Raising a lower bound one operator at a time: 7 electrons in 5 orbitals of CH₃O···F···SiH₃ with F 1.27 Å from O and 3.86 Å from Si

The reacting complex CH₃O···F···SiH₃, with F 1.27 Å from O and 3.86 Å from Si, in a straight line. Its heavy atoms lie in the xy plane. We keep 7 electrons in 5 localized ROHF/6-31G* orbitals of the doublet, and freeze the other 36. Filled in the mean field: 1 = σ(F–O), 2 = p(F), 3 = pz(F). Half filled: 4 = sp(Si). Empty: 5 = σ*(F–O).

Let a_p and b_p remove an up and a down electron from orbital p, and E_pq = a_p†a_q + b_p†b_q. Then H = Σ h_pq E_pq + ½ Σ (pq|rs) (E_pq E_rs − δ_qr E_ps) is defined by these rounded integrals, with h_pq = h_qp and (pq|rs) = (qp|rs) = (rs|pq). Any others are set to zero. That can drop small repulsion integrals, apart from their mean field, which we add to h. With that and the rounding, this H is only a model of the active space. Energies are in millihartree.
h11 = −4887, h22 = −4734, h33 = −4744, h44 = −1266, h55 = −3520, h12 = 9, h14 = −22, h15 = −869, h25 = 22, h45 = 38
(11|11) = 885, (11|22) = 702, (11|33) = 704, (11|44) = 141, (11|55) = 787, (22|22) = 919, (22|33) = 831, (22|44) = 161, (22|55) = 634, (33|33) = 927, (33|44) = 162, (33|55) = 635, (44|44) = 413, (44|55) = 139, (55|55) = 779
(12|12) = 46, (13|13) = 46, (15|15) = 234, (23|23) = 46, (25|25) = 29, (35|35) = 29
(11|14) = 9, (11|15) = 64, (11|25) = −3, (11|45) = −10, (22|12) = −3, (22|14) = 4, (22|15) = 213, (22|25) = −6, (22|45) = −5, (33|12) = −2, (33|14) = 4, (33|15) = 214, (33|25) = −5, (33|45) = −5, (44|14) = −3, (44|15) = 17, (44|45) = 9, (55|12) = −3, (55|14) = 9, (55|15) = −2, (55|25) = −2, (55|45) = −11
(12|25) = 33, (13|35) = 33, (14|15) = −3, (15|25) = −4, (15|45) = 4

E₀ is the lowest energy of this finite-basis H for 7 electrons with total spin 1/2. ⟨H⟩ is linear in the moments γ_pq = ⟨E_pq⟩ and Γ(pq|rs) = ⟨E_pq E_rs⟩ − δ_qr γ_ps, the spin-free one- and two-electron reduced density matrices (RDMs). As H is real, we can take the state to be real, with γ_pq = γ_qp and Γ(pq|rs) = Γ(rs|pq) = Γ(qp|sr). Minimizing ⟨H⟩ over all values of the moments that meet a chosen set of necessary conditions is a semidefinite program, and gives a lower bound (the variational 2-RDM method, or bootstrap).

Our operators are the excitations E_pq, the triplet excitations M_pq = √6 b_p†a_q, the singlet pairs S_pq = b_q a_p + b_p a_q, the triplet pairs T_pq = √6 a_q a_p, the hole pairs S† and T†, and c_p = √2 a_p and c†. The square roots only clear fractions. Averaging a state over all directions of its spin leaves γ and Γ unchanged, so we always do so, for trial states too. Then γ and Γ determine the averages of our operators' products. Normal ordering gives
⟨E_pq†E_rs⟩ = δ_pr γ_qs + Γ(qp|rs)
⟨M_pq†M_rs⟩ = 3δ_pr γ_qs − Γ(qp|rs) − 2Γ(qs|rp)
⟨S_pq†S_rs⟩ = Γ(pr|qs) + Γ(ps|qr)
⟨T_pq†T_rs⟩ = Γ(pr|qs) − Γ(ps|qr)
For holes, add 2δ_pq w_rs + 2δ_rs w_pq − δ_ps w_rq − δ_rq w_ps to each Γ(pq|rs), where w = δ − γ.

The N-representability conditions that we impose are:
- Sum rules, two for the number of electrons and one for the total spin: Σ γ_pp = 7, Σ_r Γ(pq|rr) = 6γ_pq and Σ Γ(pq|qp) = −12.
- Box bounds: 0 ≤ γ_pp ≤ 2, 0 ≤ Γ(pp|qq) ≤ 4, and any other γ is within ±1 and Γ within ±2.
- ⟨A†A⟩ ≥ 0 for each single operator A above.
- The square O†O has ⟨O†O⟩ ≥ 0 for every real combination O of the operators in a chosen basis, so that their moment matrix ⟨A†B⟩ is positive semidefinite. It has a block for each type of operator, and the constant 1 counts as type E. Complete blocks give the P (S, T), Q (S†, T†) and G (E, M) conditions.

This H is small enough to diagonalize, so we do that first. To make a trial state, we take the main kets of the exact lowest state, and optimize and round their amplitudes. This trial state, which we don't normalize, gives an upper bound. In its kets, pq creates the singlet pair a_p†b_q† + a_q†b_p†, pp creates a_p†b_p†, and a lone p creates a_p†.
ψ = 200|11 22 33 4⟩ − 21|22 33 55 4⟩ − 3|11 22 55 4⟩ − 3|11 33 55 4⟩
Its energy is U ≈ −17690.978, and its correlation energy, counted from its first ket, is 26. The orbitals hold 1.98, 2.00, 2.00, 1.00 and 0.02 electrons. By the gap we mean U minus the lower bound, and by a gain or loss a rise or fall of the lower bound. We also solve with complete blocks beforehand, and use that bound and E₀ to judge our progress and decide when to stop.

We start with the operators that act only within orbitals {1, 5}, {2, 3} or {4}:
Complete blocks: c, c†
Block E: 1, E11, E15, E22, E23, E32, E33, E44, E51, E55
Block M: M11, M15, M22, M23, M32, M33, M44, M51, M55
Block S: S11, S15, S22, S23, S33, S44, S55
Block S†: S11†, S15†, S22†, S23†, S33†, S44†, S55†
Block T: T15, T23
Block T†: T15†, T23†
The bound is then −18011.

At each step we look for single operators or small groups that would rule out the current minimizer, and shortlist them, mainly by cheap estimates that use ψ. We try each candidate by solving again, and keep the one that raises the bound most per operator. Those that we show or work through are picked afterwards: the winner, and a sample that favours large gains and violations. Choices are made before rounding, and ties or very near ties are broken arbitrarily. Gains, losses and computed bounds follow from the rounded gaps, so a very small gain or loss shows as zero. Moments, matrix entries, weights and other diagnostics are each rounded from unrounded values, so they can disagree in the last digits, or show as zero when small. Numbers are computed in floating point unless they are called proved. Proved bounds are rounded outwards, and the windows between them come from the printed numbers, as do percentages. By the minimizer we mean the optimal moments, taken near their analytic centre if they aren't unique.

The dual solution is a certificate: it writes ⟨H⟩ as the bound plus nonnegative terms, such as weighted squares. A term's slack is its value in ψ, so the slacks add up to the gap and show where the bound, or ψ, falls short. In a tight certificate, an operator's square can therefore have a large weight only if the operator nearly annihilates ψ. A certificate's split into squares isn't unique, so squares that we quote in different places can come from different splits. In tables, O combines the new operators, and perhaps some already in the basis, so that its square has a negative average at the minimizer.

Step 1. The gap is 320. We try 52 candidates, and show 8.
Slack in each block or other part of the certificate, leaving out any that rounds to zero: box bounds 316, c 3, c† 1.
The off-diagonal moments that lower the minimizer's energy most, relative to ψ, are Γ(45|55) = 2 (0.00 in ψ; coefficient −22 in ⟨H⟩, counting every term with this moment), Γ(11|45) = 2 (0.00 in ψ; coefficient −20 in ⟨H⟩), Γ(11|14) = −2 (0.00 in ψ; coefficient 18 in ⟨H⟩) and Γ(14|55) = −2 (0.00 in ψ; coefficient 18 in ⟨H⟩).
add | O | ⟨O†O⟩ | in ψ | gain
E45 | E45 + 0.8 E44 − 0.5 E11 | −5.4 | 0.06 | 133
E54 | E44 + E54 − 0.6 E11 | −5.4 | 1.0 | 119
M14 | M14 + M15 | −13 | 0.1 | 113
M14, M45, M54 | M15 + 0.6 M14 − 0.6 M45 − 0.5 M54 | −20 | 0.8 | 220
M45 | M11 + M45 | −12 | <0.1 | 135
S12 | S55 − 0.8 S12 | −5.1 | 1.3 | 21
S45† | S45† − 0.8 S11† + 0.8 S15† | −12 | 1.0 | 109
T35 | T35 + 0.3 T23 | −0.58 | 0.61 | 0
We keep M45, which moves an electron from σ*(F–O) to sp(Si) and flips its spin. Since M45 takes an electron from the nearly empty σ*(F–O), it nearly annihilates ψ, and its square averages to only 0.034 there. The new certificate has M45 in the square of M45 − 0.14 M44 − 0.07 M15 + 0.06 M55 + …, with weight 34, and its cross terms with M45 supply 10 of the coefficient 18 of Γ(14|55) in ⟨H⟩.

Step 2. The gap is 184.8. We try 46 candidates, and show 9.
Terms with most slack, taking at most one from each block: 14(2 − Γ(14|44)) has 28; 10(2 + Γ(11|14)) has 20; 8.0(2 − Γ(15|25)) has 16.
Off the diagonal, the energy is lowered most by Γ(11|45) = 2 (0.00 in ψ; coefficient −20 in ⟨H⟩), Γ(11|14) = −2 (0.00 in ψ; coefficient 18 in ⟨H⟩) and Γ(22|25) = 2 (0.00 in ψ; coefficient −12 in ⟨H⟩).
The minimizer has Γ(14|44) = 2 (0.00 in ψ; coefficient −6 in ⟨H⟩), Γ(11|44) = 1.97, Γ(14|41) = −0.97 and Γ(44|44) = 0. For O = S44 − 0.9 S14,
⟨O†O⟩ = 2Γ(44|44) + 0.81[Γ(11|44) + Γ(14|41)] − 3.6Γ(14|44) = 0.00 + 0.81 − 7.20 = −6.39, against 0.80 in ψ.
Adding S14 would constrain Γ(14|44), Γ(11|14) and Γ(11|45), whose box-bound terms have slack 28 + 20 + 14 = 62. It gains 54.4.
Other candidates:
add | O | ⟨O†O⟩ | in ψ | gain
E14 | E14 − 0.8 E44 + 0.6 E11 | −5.6 | 0.18 | 81.0
E41 | E15 − 0.8 E41 | −2.5 | 0.65 | 58.4
M14 | M11 − M14 | −11 | <0.1 | 80.1
M21 | M11 − M21 | −12 | <0.1 | 32.0
M25 | M22 + M25 | −12 | <0.1 | 41.7
M35 | M32 + M35 | −8.3 | <0.01 | 4.2
M42 | M45 − 0.7 M42 | −3.9 | 1.5 | 4.2
S14† | S14† − S44† | −8.7 | 0.01 | 65.3
We keep E14, which moves an electron from sp(Si) to σ(F–O). Since E14 puts an electron into the nearly full σ(F–O), it nearly annihilates ψ, and its square averages to only 0.011 there. The new certificate has E14 in the square of E14 + 0.39 E11 − 0.1 E51 − 1.7 + …, with weight 31, and its cross terms with E14 supply all of the coefficient −6 of Γ(14|15) in ⟨H⟩.

Step 3. The gap is 103.8. We try 48 candidates, and show 7.
Slack by part: box bounds 92, single operators 1, E 1, M 4, S† 1, c 5.
Off the diagonal, the energy is lowered most by Γ(22|25) = 2 (0.00 in ψ; coefficient −12 in ⟨H⟩), Γ(25|33) = 2 (0.00 in ψ; coefficient −10 in ⟨H⟩) and Γ(15|25) = 2 (0.00 in ψ; coefficient −8 in ⟨H⟩).
The minimizer has Γ(22|25) = 2 (0.00 in ψ; coefficient −12 in ⟨H⟩), γ22 = 2.00, γ25 = −0.05, γ55 = 0.04, Γ(22|22) = 2.00, Γ(22|55) = 0.07 and Γ(25|52) = −0.03. For O = M22 + M25,
⟨O†O⟩ = [3γ22 − 3Γ(22|22)] + [3γ55 − 2Γ(22|55) − Γ(25|52)] + 2[3γ25 − 3Γ(22|25)] = 0.00 + 0.01 − 12.30 = −12.29, against less than 0.1 in ψ.
Adding M25 would constrain Γ(15|25), Γ(15|52), Γ(22|25), Γ(25|44) and 3 more, whose box-bound terms have slack 16 + 16 + 12 + 12 + 16 = 72. It gains 41.6.
Other candidates:
add | O | ⟨O†O⟩ | in ψ | gain
E21 | E21 + 0.7 E11 − 0.7 E22 | −5.6 | 0.02 | 23.9
E25 | E15 − E25 | −4.0 | 0.02 | 67.8
S25 | S15 − S25 | −8.0 | 0.02 | 30.8
S25† | S22† − S25† | −8.2 | <0.01 | 32.1
S35† | S23† − S35† | −4.1 | 0 | 0.1
T24, T45 | T45 − 0.5 T24 | −1.2 | 0.78 | 0.1
We keep E25, which moves an electron from σ*(F–O) to p(F).

Step 4. The gap is 36.0. We try 46 candidates, and show 7.
Terms with most slack: 4.0(2 + Γ(11|12)) has 8; 4.0(2 + Γ(12|44)) has 8; the square of c5 + 0.19 c4 + … with weight 79 has 5.
Off the diagonal, the energy is lowered most by γ45 = −0.19 (0.00 in ψ; coefficient 76 in ⟨H⟩), Γ(12|22) = 2 (0.00 in ψ; coefficient −6 in ⟨H⟩) and Γ(12|55) = 2 (0.00 in ψ; coefficient −6 in ⟨H⟩).
The minimizer has Γ(11|12) = −2 (0.00 in ψ; coefficient 0 in ⟨H⟩), γ11 = 1.97, Γ(11|11) = 1.97, Γ(11|22) = 3.93 and Γ(12|21) = −1.96. For O = M11 − M21,
⟨O†O⟩ = [3γ11 − 3Γ(11|11)] + [3γ11 − 2Γ(11|22) − Γ(12|21)] + 6Γ(11|12) = 0.00 + 0.01 − 12.00 = −11.99, against less than 0.1 in ψ.
Adding M21 would constrain Γ(11|12), Γ(12|44), Γ(12|22) and Γ(12|55), whose box-bound terms have slack 8.0 + 8.0 + 4.0 + 4.0 = 24.0. It gains 16.0.
Other candidates:
add | O | ⟨O†O⟩ | in ψ | gain
E12 | E12 + 0.7 E11 − 0.7 E22 | −5.5 | 0.04 | 23.8
E21 | E21 + 0.7 E11 − 0.7 E22 | −5.6 | 0.02 | 24.0
M12 | M11 − M12 | −12 | 0.1 | 16.0
S25 | S15 − S25 | −3.9 | 0.02 | 4.0
S12† | S12† − S22† | −8.0 | <0.01 | 12.3
T25† | T15† − T25† | −4.0 | 0 | 4.1
We keep E21, which moves an electron from σ(F–O) to p(F). The new certificate has E21 in the square of E21 − 0.16 E22 − 0.16 E55 + 0.54 + …, with weight 19, and its cross terms with E21 supply all of the coefficient −6 of Γ(12|22) in ⟨H⟩.

Step 5. The gap is 12.00. We try 47 candidates, and show 9.
Terms with most slack: the square of c5 + 0.19 c4 + … with weight 79 has 4.6; the square of M45 + 0.2 M55 − 0.14 M44 + 0.06 M15 + … with weight 34 has 3.7; the square of E14 + 0.72 E25 − 0.64 E55 + 3.07 + … with weight 25 has 1.6.
(a) The minimizer has γ45 = −0.190 (0.00 in ψ; coefficient 76 in ⟨H⟩), γ44 = 1.00, γ55 = 0.036, Γ(44|55) = 0.04, Γ(45|54) = −0.04, Γ(45|55) = −0.001 and Γ(55|55) = 0.035. For O = M55 + 0.2 M54,
⟨O†O⟩ = [3γ55 − 3Γ(55|55)] + 0.04[3γ44 − 2Γ(44|55) − Γ(45|54)] + 0.4[3γ45 − 3Γ(45|55)] = 0.003 + 0.118 − 0.227 = −0.106, against 0.12 in ψ.
Adding M54 gains 5.02.
(b) The minimizer has Γ(44|45) = −0.33 (0.00 in ψ; coefficient 18 in ⟨H⟩) and γ45 = −0.19 (0.00 in ψ; coefficient 76 in ⟨H⟩). For A = E45 and B = E44,
⟨A†A⟩ = γ55 + Γ(45|54) = 0
⟨A†B⟩ = γ45 + Γ(44|45) = −0.52, ⟨B†B⟩ = γ44 + Γ(44|44) = 1.00
So O = A + 0.4B has ⟨O†O⟩ = −0.26, against 0.17 in ψ.
Adding E45 gains 10.46.
Gains from other candidates: E54 → 5.58; M12 → 0.08; M21 → 0.09; S45 → 10.69; T14 → 2.82; T45 → 0.17; T24† and T25† → 0.06.
We keep S45, which takes a singlet pair from sp(Si) and σ*(F–O). The new certificate has S45 in the square of S55 − 0.85 S15 − 0.66 S45 − 0.46 S44 + …, with weight 25.

Step 6. The gap is 1.311. We try 47 candidates, and show 11.
Slack by part: E 0.56, M 0.37, S 0.24, S† 0.13, c† 0.01.
(a) The minimizer has γ12 = −0.005 (0.000 in ψ; coefficient 18 in ⟨H⟩). For A = T13† and B = T23†,
⟨A†A⟩ = 6 − 3γ11 − 3γ33 + Γ(11|33) − Γ(13|31) = 0
⟨A†B⟩ = −3γ12 + Γ(12|33) − Γ(13|32) = 0.0054, ⟨B†B⟩ = 6 − 3γ22 − 3γ33 + Γ(22|33) − Γ(23|32) = 0
So O = A − B has ⟨O†O⟩ = −0.011, against 0 in ψ.
Adding T13† gains 0.000.
(b) The minimizer has γ45 = −0.08 (0.00 in ψ; coefficient 76 in ⟨H⟩). For A = M55 and B = M54,
⟨A†A⟩ = 3γ55 − 3Γ(55|55) = 0.001
⟨A†B⟩ = 3γ45 − 3Γ(45|55) = −0.25, ⟨B†B⟩ = 3γ44 − 2Γ(44|55) − Γ(45|54) = 2.96
So O = A + 0.1B has ⟨O†O⟩ = −0.019, against 0.030 in ψ.
Adding M54 gains 0.420.
(c) The minimizer has γ45 = −0.08 (0.00 in ψ; coefficient 76 in ⟨H⟩) and Γ(24|25) = −0.07 (0.00 in ψ; coefficient 0 in ⟨H⟩). For A = S44†, B = S22† and C = S45†,
⟨A†A⟩ = 4 − 4γ44 + 2Γ(44|44) = 0
⟨A†B⟩ = 2Γ(24|24) = 0, ⟨B†B⟩ = 4 − 4γ22 + 2Γ(22|22) = 0.00
⟨A†C⟩ = −2γ45 + 2Γ(44|45) = 0.17, ⟨B†C⟩ = 2Γ(24|25) = −0.15, ⟨C†C⟩ = 2 − γ44 − γ55 + Γ(44|55) + Γ(45|54) = 0.99
So O = A − 0.8B − 0.3C has ⟨O†O⟩ = −0.085, against 0.090 in ψ.
Adding S45† gains 0.184.
Gains from other candidates: E24 → 0.000; E31 → 0.000; E52 → 0.246; E54 → 0.413; M14 → 0.155; S24† → 0.009; T45 → 0.109; T25† → 0.038.
We keep M54, which moves an electron from sp(Si) to σ*(F–O) and flips its spin.

Step 7. The gap is 0.891. We try 47 candidates, and show 9.
Slack by part: E 0.39, M 0.14, S 0.23, S† 0.12, c† 0.01.
Terms with most slack: the square of E25 − 0.12 E22 − 0.11 E33 + 0.59 + … with weight 124 has 0.26; the square of S45 + 0.99 S44 + 0.75 S15 − 0.74 S55 + … with weight 7.4 has 0.18; the square of M55 − 0.53 M11 − 0.38 M15 − 0.17 M45 + … with weight 55 has 0.12.
(a) The minimizer has Γ(14|44) = 0.069 (0.00 in ψ; coefficient −6 in ⟨H⟩), Γ(11|44) = 1.98, Γ(14|41) = −0.99 and Γ(44|44) = 0.000. For O = S44 − 0.1 S14,
⟨O†O⟩ = 2Γ(44|44) + 0.01[Γ(11|44) + Γ(14|41)] − 0.4Γ(14|44) = 0.0000 + 0.0099 − 0.0276 = −0.0177, against 0.010 in ψ.
Adding S14 gains 0.032.
(b) The minimizer has Γ(11|12) = −0.019 (0.000 in ψ; coefficient 0 in ⟨H⟩). For A = S12† and B = S11†,
⟨A†A⟩ = 2 − γ11 − γ22 + Γ(11|22) + Γ(12|21) = 0
⟨A†B⟩ = −2γ12 + 2Γ(11|12) = −0.026, ⟨B†B⟩ = 4 − 4γ11 + 2Γ(11|11) = 0.046
So O = A + 0.5B has ⟨O†O⟩ = −0.015, against 0.011 in ψ.
Adding S12† gains 0.279.
(c) The minimizer has Γ(14|22) = 0.14 (0.00 in ψ; coefficient 8 in ⟨H⟩), γ22 = 1.999, γ44 = 1.000, Γ(12|24) = 0 and Γ(22|22) = 1.998. For O = M22 + 0.9 M14,
⟨O†O⟩ = [3γ22 − 3Γ(22|22)] + 0.81[3γ44 − 2Γ(11|44) − Γ(14|41)] − 1.8[2Γ(12|24) + Γ(14|22)] = 0.00 + 0.02 − 0.25 = −0.23, against 0.026 in ψ.
Adding M14 gains 0.026.
Gains from other candidates: E24 → 0.001; E52 → 0.235; M24 → 0.000; M52 → 0.215; S12† and S24† → 0.279; S14† → 0.127.
We keep S12†, which puts a singlet pair into σ(F–O) and p(F). The new certificate has S12† in the square of S12† − 0.008 S55† + …, with weight 208, and its cross terms with S12† supply −7.0 of the coefficient −8 of Γ(15|25) in ⟨H⟩.

Step 8. The gap is 0.612. We try 42 candidates, and show 6.
The minimizer has Γ(14|22) = 0.15 (0.00 in ψ; coefficient 8 in ⟨H⟩). For A = S12† and B = S24†,
⟨A†A⟩ = 2 − γ11 − γ22 + Γ(11|22) + Γ(12|21) = 0.00
⟨A†B⟩ = −γ14 + Γ(12|24) + Γ(14|22) = 0.08, ⟨B†B⟩ = 2 − γ22 − γ44 + Γ(22|44) + Γ(24|42) = 0
So O = A − B has ⟨O†O⟩ = −0.16, against less than 0.001 in ψ.
Adding S24† gains 0.000. The new minimizer satisfies this square mainly by moving Γ(12|24) from 0 to −0.076.
Other candidates:
add | O | ⟨O†O⟩ | in ψ | gain
E24 | E21 − E24 | −0.15 | 0.001 | 0.000
E41 | E44 − 0.5 E11 − 0.4 E55 − 0.1 E41 | −0.012 | 0.011 | 0.133
M14 | M22 + 0.9 M14 | −0.24 | 0.026 | 0.023
S45† | S22† + S33† + 0.3 S45† | −0.10 | 0.093 | 0.228
T14† | T15† − 0.4 T14† | −0.0081 | 0.0052 | 0.169
We keep S45†, which puts a singlet pair into sp(Si) and σ*(F–O).

With 8 operators added, the bound is −17691.362 and the gap is 0.384. We stop here, because little is left to gain in this way.

Gains from completing one block: E → 0.134; M → 0.174; S → 0.045; S† → 0.084; T → 0.000; T† → 0.038.
Completing every block, which gives all of P, Q and G, would leave a gap of 0.171. Adding the T1 and T2 conditions as well, ⟨O†O + OO†⟩ ≥ 0 for every cubic O, would leave 0.158.

To see which of the first 7 choices still matter, we take each out of the final basis in turn:
operators | gain when added | loss if removed now
M45 | 135 | 0.568
E14 | 81.0 | 62.1
E25 | 67.8 | 52.0
E21 | 24.0 | 12.02
S45 | 10.69 | 1.826
M54 | 0.420 | 0.463
S12† | 0.279 | 0.243

The sum-of-squares certificate for the conditions that we chose, rounded to rational numbers and verified in exact arithmetic, proves E₀ ≥ −17691.363. These are some of its main squares:
weight | operator | slack
215 | S33† + 0.08 S15† + 0.05 S22† + 0.05 S11† + … | 0.004
204 | S22† + 0.08 S15† + 0.05 S11† + … | 0.005
193 | E11 + 0.99 E55 + 0.92 E15 − 5.4 + … | 0.045
167 | S11† − 0.37 S15† + 0.11 S55† + … | 0.025
129 | S55 − 0.3 S15 + 0.11 S11 − 0.06 S45 + … | 0.033
104 | M15 + 0.43 M55 − 0.21 M22 − 0.17 M33 + … | 0.027
The sum E11 + E55 counts the electrons in σ(F–O) and σ*(F–O) together, and that number fluctuates much less than its parts: its variance is 0.0018 in ψ, against 0.043 for E11 alone.
To see why S11† and S55† go together, note that S11†|22 33 55 4⟩ = S55†|11 22 33 4⟩. These kets have amplitudes −21 and 200 in ψ, so they cancel in S11† + 0.1 S55†. Its square averages to 0.00010 in ψ, against 0.044 for S11† alone.
Note that S55|22 33 55 4⟩ = S11|11 22 33 4⟩. These kets have amplitudes −21 and 200 in ψ, so they cancel in S55 + 0.1 S11. Its square averages to 0.0019 in ψ, against 0.045 for S55 alone.

With the trial state, we have proved −17691.363 ≤ E₀ ≤ −17690.978, a window of 0.385, or 1.5% of ψ's correlation energy. Our earlier diagonalization gave E₀ ≈ −17691.137, so the lower bound is off by 0.226 and the upper by 0.159.